An image state above a dielectric film

A film of thickness d = 5 and permittivity 1.5 lies on a metal, so v = 0.05/z + 0.24Σ (−0.2)ⁿ⁻¹/(z + 5n) over n ≥ 1. In atomic units H = −½ d²/dz² + V on the continuum z > 0, with a hard wall at 0 and V = −v. Enclose E, the third level.

Bounds are rounded outwards (lower ones down, upper ones up), and coefficients so as to raise the parabola. Gaps and percentages come from the printed numbers.

Near 0, v ≈ 0.05/z + 0.04376, and far out v ≈ 0.25/z − (5/6)/z². Since V ≥ −0.25/z, the Coulomb level with two nodes, n = 3, gives E ≥ −0.25²/(2·3²) = −1/288. V is concave in z², so it lies below the parabola −0.002789 + 0.00000005409z² that touches at z = 130. Its frequency is ω = √0.00000010818, so E ≤ −0.002789 + 5.5ω ≤ −0.00098.

Some values, each from the unrounded v:
z | z·v | V | parabola
2 | 0.112 | −0.0558 | −0.00279
7 | 0.173 | −0.0247 | −0.00279
20 | 0.215 | −0.0107 | −0.00277
40 | 0.231 | −0.00577 | −0.00270
60 | 0.237 | −0.00395 | −0.00259
70 | 0.239 | −0.00341 | −0.00252
100 | 0.242 | −0.00242 | −0.00225
200 | 0.246 | −0.00123 | −6.25e-4
400 | 0.248 | −6.20e-4 | 0.00587

Temple's E ≥ ⟨H⟩ − variance/(ρ − ⟨H⟩) needs a floor ρ under all but three levels. Counting nodes in a staircase below V gives ρ = −0.001524.

Lehmann's and Ritz's bounds from z (1 + (α − 0.05)z)exp(−αz), with a geometric sequence of α chosen afresh in each row. The moments (uncertified) are Ritz's, and the variance is that of the mixture with the highest Temple bound. Gaps are relative to the binding at the best upper bound.
functions | first α | ratio | ⟨z⟩ | ⟨v⟩ | variance | lower | upper | gap/binding | seconds, given the α
3 | 0.046 | 1.5 | 74.8 | 0.00425 | 6.8e-8 | −0.002518 | −0.002440 | 0.032 | 0.03
4 | 0.05 | 1.5 | 73.0 | 0.00447 | 2.8e-8 | −0.002471 | −0.002442 | 0.012 | 0.02
5 | 0.06 | 1.3 | 73.1 | 0.00444 | 1.6e-9 | −0.0024461 | −0.0024444 | 7.0e-4 | 0.03
7 | 0.03 | 1.5 | 73.5 | 0.00442 | 1.3e-10 | −0.002444767 | −0.002444688 | 3.2e-5 | 0.03
10 | 0.06 | 1.2 | 73.6 | 0.00441 | 1.2e-11 | −0.0024447178 | −0.0024447145 | 1.3e-6 | 0.05
14 | 0.05 | 1.2 | 73.6 | 0.00441 | 4.1e-14 | −0.002444715751 | −0.002444715724 | 1.1e-8 | 0.06

So −0.002444715751 ≤ E ≤ −0.002444715724. Half of the variance comes from z < 3.3 with three functions, and from z < 190 with 14. Relative to the binding energy, the earlier lower bound falls short of the best upper one by 42% (Coulomb). The state is bound by about 66.5 meV, 3.9 nm above the wall on average.

Varying d:
d | parabola | lower | upper
1.75 | −0.001012 | −0.0028820 | −0.0028819
3.5 | −0.000994 | −0.0026080 | −0.0026079
5 | −0.00098 | −0.0024448 | −0.0024447
7 | −0.00096 | −0.0022795 | −0.0022794
14 | −0.000902 | −0.0019159 | −0.0019158